Two-sided bounds for a Dirac particle in an inverse power

In the continuum in two dimensions (ħ = c = 1, unit mass), the radial Dirac equations are G′ + κG/r = (1 + E − V)F and F′ − κF/r = (1 − E + V)G, with V = −0.4/r^(3/4). Bound the lowest level above −1 for κ = −1/2, κ = −3/2 and κ = 1/2. Errors are relative to the binding energy 1 − E.

Bounds are rounded outwards (lower ones down, upper ones up). Errors come from the printed numbers.

Eliminating F shows that Q = ∫[(G′ + κG/r)²/(1 + E − V) + (1 − E + V)G²] dr vanishes on an eigenfunction. Its denominator is positive for E > −1, as V ≤ 0. Completing the square with any guess y(r) for −F/G gives Q ≥ ∫(1 + y²)(L − E)G² dr, where L = V + (1 − y² + y′ − 2κy/r)/(1 + y²). So E ≥ inf L. Since Q falls as E rises, any G with Q < 0 at a trial energy under 1 puts a level below it (Talman's minimax). Averages are taken in G². From a simple start, and with coefficients from convex optimization, each step adds the term that does best and can be rounded and proved in interval arithmetic, with near ties going to the shorter formula. A few of the others, picked by rank, are compared with it, using unrounded and uncertified optima. The tables give L at a few radii, the lower bound's error, and the time to round and prove it. Errors are measured from the middle of a validated node count's interval.

Take κ = −1/2.
1. With y = 0.3, L = V + (0.91 + 0.3/r)/1.09 ≥ 0.705, tightest at r ≈ 0.71.
2. Adding 1/(0.5 + r) removes 88% of the error. That gain would be 94% as large with r/(1 + r) and 39% with r/(5 + r). With y = 0.33 − 0.0826/(0.5 + r), y′ + y/r = 0.33/r − 0.1652/(r(1 + 2r)²) and L ≥ 0.7477, tightest at r ≈ 0.14 and 1.5.
3. Adding e^(−2r) removes 54% of the error. That gain would be 97% as large with r e^(−5r) and 27% with r/√(4 + r²). With y = 0.345 − 0.118/(0.5 + r) + 0.0523e^(−2r), y′ + y/r = 0.345/r − 0.236/(r(1 + 2r)²) + 0.0523(1/r − 2)e^(−2r) and L ≥ 0.7508, tightest at r ≈ 0.14, 0.88 and 2.6.
4. Adding e^(−20r) removes 53% of the error. That gain would be 101% as large with r/√(0.0025 + r²) (a longer formula, which leaves nearly the same error) and 2.3% with r/(1 + r). With y = 0.343 − 0.1176/(0.5 + r) + 0.0472e^(−2r) − 0.051e^(−20r), y′ + y/r = 0.343/r − 0.2352/(r(1 + 2r)²) + 0.0472(1/r − 2)e^(−2r) + 0.051(20 − 1/r)e^(−20r) and L ≥ 0.7522, tightest at r ≈ 0.29 and 2.5.
A node count gives 0.753429 < E < 0.753430.
step | L(0.1) | L(0.59) | L(1.4) | L(2.9) | L(6) | error | time
1 | 1.338 | 0.707 | 0.721 | 0.750 | 0.776 | 20% | 20 ms
2 | 0.7553 | 0.7544 | 0.7478 | 0.7520 | 0.7626 | 2.3% | 0.1 s
3 | 0.7579 | 0.7516 | 0.7511 | 0.7509 | 0.7544 | 1.1% | 0.2 s
4 | 0.7962 | 0.7526 | 0.7525 | 0.7523 | 0.7562 | 0.50% | 0.3 s
G = √r e^(−0.59r) has ⟨V⟩ ≈ −0.4104805 and ⟨0.59²/(1.75354 − V)⟩ ≈ 0.1640109, whose sum is below −0.24646, so E ≤ 0.75354 (0.045%). The Schrödinger equation gives about 0.76022, rest mass included, which these bounds exclude even without the node count.

Take κ = −3/2.
1. With y = 0.15, L = V + (0.9775 + 0.45/r)/1.0225 ≥ 0.9243, tightest at r ≈ 4.6.
2. Adding r/(5 + r) removes 92% of the error. That gain would be 99% as large with 1/(2 + r). With y = 0.111 + 0.071r/(5 + r), y′ + 3y/r = 0.333/r + 0.071(20 + 3r)/(5 + r)² and L ≥ 0.92781, tightest at r ≈ 3.5 and 13.
3. Adding e^(−r) removes 87% of the error. That gain would be 89% as large with r/√(4 + r²). With y = 0.1095 + 0.07221r/(5 + r) − 0.0223e^(−r), y′ + 3y/r = 0.3285/r + 0.07221(20 + 3r)/(5 + r)² + 0.0223(r − 3)e^(−r)/r and L ≥ 0.928077, tightest at r ≈ 1.3, 4.4 and 12.
A node count gives 0.9281163 < E < 0.9281164.
step | L(1) | L(3.4) | L(6) | L(9.7) | L(20) | error | time
1 | 0.9961 | 0.9257 | 0.9250 | 0.9286 | 0.9357 | 5.3% | 20 ms
2 | 0.94301 | 0.92781 | 0.92790 | 0.92784 | 0.92797 | 0.43% | 0.1 s
3 | 0.928322 | 0.928106 | 0.928096 | 0.928088 | 0.928240 | 0.055% | 0.2 s
G = r^(3/2) e^(−0.3r) has ⟨V⟩ ≈ −0.11586061 and ⟨0.3²/(1.9282 − V)⟩ ≈ 0.04406010, whose sum is below −0.0718, so E ≤ 0.9282 (0.12%). G = r^1.59 e^(−0.319r) has ⟨V⟩ ≈ −0.11634820 and ⟨(0.09/r − 0.319)²/(1.928133 − V)⟩ ≈ 0.04448087, whose sum is below −0.071867, so E ≤ 0.928133 (0.023%).

Take κ = 1/2.
1. With y = −2.03 + 2.208r/(0.5 + r), y′ − y/r = 2.03/r − 8.832r/(1 + 2r)² and L ≥ 0.9202, tightest at r ≈ 1.6 and 5.9.
2. Adding r/√(0.04 + r²) removes 62% of the error. That gain would be 71% as large with 1/(0.2 + r). With y = −4.79 + 2.22r/(0.5 + r) + 2.7454r/√(0.04 + r²), y′ − y/r = 4.79/r − 8.88r/(1 + 2r)² − 2.7454r²/(0.04 + r²)^(3/2) and L ≥ 0.9219, tightest at r ≈ 1.5 and 6.1.
3. Adding e^(−0.5r) removes 48% of the error. That gain would be 73% as large with r/√(0.25 + r²). With y = −4.77 + 2.37r/(0.5 + r) + 2.584r/√(0.04 + r²) + 0.05e^(−0.5r), y′ − y/r = 4.77/r − 9.48r/(1 + 2r)² − 323r²/(1 + 25r²)^(3/2) − 0.025(2 + r)e^(−0.5r)/r and L ≥ 0.92241, tightest at r ≈ 4.2 and 11.
A node count gives 0.922955 < E < 0.922956.
step | L(0.9) | L(2.8) | L(5.3) | L(8.8) | L(10) | error | time
1 | 0.9285 | 0.9209 | 0.9203 | 0.9207 | 0.9210 | 3.6% | 0.1 s
2 | 0.9304 | 0.9226 | 0.9219 | 0.9223 | 0.9226 | 1.4% | 0.4 s
3 | 0.92653 | 0.92258 | 0.92245 | 0.92244 | 0.92242 | 0.71% | 0.5 s
G = r^(3/2) e^(−0.34r) has ⟨V⟩ ≈ −0.1272636 and ⟨(2/r − 0.34)²/(1.92334 − V)⟩ ≈ 0.0505937, whose sum is below −0.07666, so E ≤ 0.92334 (0.50%). G = r^1.35 e^(−0.31r) has ⟨V⟩ ≈ −0.1280435 and ⟨(1.85/r − 0.31)²/(1.92313 − V)⟩ ≈ 0.0511644, whose sum is below −0.07687, so E ≤ 0.92313 (0.23%).

Without the node counts, the best bounds above put E(−3/2) − E(−1/2) between 0.1745 and 0.1760, and E(1/2) − E(−3/2) between −0.00573 and −0.00494, which fixes the sign of this spin–orbit splitting.